5 bosons with linear attraction and Coulomb repulsion in 3D

In the 3D continuum (ħ = 1), 5 bosons have H = Σ pᵢ²/2 + Σ (1/(4rᵢⱼ) + rᵢⱼ), with 10 pairs. Bound the lowest energy E at zero total momentum.

Final and intermediate bounds are rounded outwards (lower ones down, upper ones up), with their coefficients rounded in the safe direction. Gaps come from the printed numbers.

1. Hall and Post's identity. At zero total momentum Σ pᵢ² = Σ (pᵢ − pⱼ)²/5, so H is 2/5 of a sum over pairs of h = −∇² + 5/(8r) + 5r/2.

2. A Coulomb envelope. Positive powers of r are convex in 1/r, so they lie above their tangents, and −∇² − g/r ≥ −g²/(2ℓ + 2)² at angular momentum ℓ.
Touching at r = 1, h ≥ −∇² + 5 − 1.875/r ≥ 5 − 1.875²/4 ≥ 4.1210.
So E ≥ 4·4.1210 = 16.484.

3. Local energies. If φu > 0 and Q = r(h − ε)(φu)/φ ≥ 0, then h ≥ ε at that angular momentum, by Barta's inequality. The polynomial u is the series solution of Q = 0, cut off and rounded down.
ε = 4.5, φ = exp(−1.5r): Q = −ru″ − (2 − 3r)u′ + (3.625 − 6.75r + 2.5r²)u.
Then u = 1 + 1.81r gives Q ≥ 0.005 + 5.241r − 9.718r² + 4.525r³ ≥ 0, as 9.718² ≤ 4·5.241·4.525.
ε = 4.84, φ = exp(−2.5r): Q = −ru″ − (2 − 5r)u′ + (5.625 − 11.09r + 2.5r²)u.
Then u = 1 + 2.812r + 3.131r² + 1.686r³ gives Q ≥ 0.001 + 0.0015r + 0.004795r² + 7.0809r³ − 10.871r⁴ + 4.215r⁵ ≥ 0, as 10.871² ≤ 4·7.0809·4.215.
ε = 4.90, φ = exp(−2.9r): Q = −ru″ − (2 − 5.8r)u′ + (6.425 − 13.31r + 2.5r²)u.
Then u = 1 + 3.212r + 4.326r² + 3.143r³ + 1.266r⁴ gives Q ≥ 0.001 + 0.0007r + 0.00843r² + 0.012915r³ + 6.4869r⁴ − 8.9930r⁵ + 3.165r⁶ ≥ 0, as 8.9930² ≤ 4·6.4869·3.165.
ε = 4.956, φ = exp(−3.5r): Q = −ru″ − (2 − 7r)u′ + (7.625 − 17.206r + 2.5r²)u.
Then u = 1 + 3.812r + 6.424r² + 6.319r³ + 3.994r⁴ + 1.654r⁵ + 0.4185r⁶ gives Q ≥ 0.001 + 0.0005r + 0.001728r² + 0.000031r³ + 0.001536r⁴ + 0.001486r⁵ + 2.2943r⁶ − 3.0658r⁷ + 1.0462r⁸ ≥ 0, as 3.0658² ≤ 4·2.2943·1.0462.
The first polynomial gives E ≥ 4·4.5 = 18, and the last E ≥ 4·4.956 = 19.824.

4. A trial state. With all 5 in exp(−r²/2), the relative motion has the oscillator energy 6, half of it kinetic, and Σ⟨1/rᵢⱼ⟩ = 10·√(2/π) ≤ 7.9789 and Σ⟨rᵢⱼ⟩ = 10·2√(2/π) ≤ 15.958.

5. The upper bound. Stretching that state by t gives ⟨H⟩ ≤ 3/t² + 1.9948/t + 15.958t. At t = 0.78, E ≤ 19.936.

Result: 19.824 ≤ E ≤ 19.936. Relative to the trial state's kinetic energy, 3/0.78² ≈ 4.93, the gaps are 70.0% (Coulomb envelope), 39.3% (first polynomial) and 2.3% (last polynomial). The pair's numerical solution, which guided each ε, would give 19.923 (uncertified).

Second case. 5 bosons have H = Σ pᵢ²/2 + Σ (1/(2rᵢⱼ) + rᵢⱼ), with 10 pairs.

1. Hall and Post's identity. At zero total momentum Σ pᵢ² = Σ (pᵢ − pⱼ)²/5, so H is 2/5 of a sum over pairs of h = −∇² + 5/(4r) + 5r/2.

2. A Coulomb envelope.
Touching at r = 1.1, h ≥ −∇² + 5.5 − 1.775/r ≥ 5.5 − 1.775²/4 ≥ 4.7123.
So E ≥ 4·4.7123 ≥ 18.849.

3. Local energies.
ε = 5.0, φ = exp(−1.4r): Q = −ru″ − (2 − 2.8r)u′ + (4.05 − 6.96r + 2.5r²)u.
Then u = 1 + 2.0r gives Q ≥ 0.05 + 6.74r − 11.5r² + 5r³ ≥ 0, as 11.5² ≤ 4·6.74·5.
ε = 5.30, φ = exp(−2r): Q = −ru″ − (2 − 4r)u′ + (5.25 − 9.3r + 2.5r²)u.
Then u = 1 + 2.625r + 2.496r² gives Q ≥ 0.00525r + 11.159r² − 16.651r³ + 6.24r⁴ ≥ 0, as 16.651² ≤ 4·11.159·6.24.
ε = 5.43, φ = exp(−2.4r): Q = −ru″ − (2 − 4.8r)u′ + (6.05 − 11.19r + 2.5r²)u.
Then u = 1 + 3.025r + 3.605r² + 2.089r³ gives Q ≥ 0.00125r + 0.0005r² + 9.9426r³ − 14.364r⁴ + 5.2225r⁵ ≥ 0, as 14.364² ≤ 4·9.9426·5.2225.
ε = 5.50, φ = exp(−2.8r): Q = −ru″ − (2 − 5.6r)u′ + (6.85 − 13.34r + 2.5r²)u.
Then u = 1 + 3.425r + 4.883r² + 3.745r³ + 1.599r⁴ gives Q ≥ 0.00325r + 0.00865r² + 0.01253r³ + 9.0199r⁴ − 11.969r⁵ + 3.9975r⁶ ≥ 0, as 11.969² ≤ 4·9.0199·3.9975.
The first polynomial gives E ≥ 4·5.0 = 20, and the last E ≥ 4·5.50 = 22.

4. A trial state. As in the last case.

5. The upper bound. Stretching that state by t gives ⟨H⟩ ≤ 3/t² + 3.9895/t + 15.958t. At t = 0.84, E ≤ 22.406.

Result: 22 ≤ E ≤ 22.406. Relative to the trial state's kinetic energy, 3/0.84² ≈ 4.25, the gaps are 83.7% (Coulomb envelope), 56.6% (first polynomial) and 9.6% (last polynomial). The pair's numerical solution would give 22.374 (uncertified).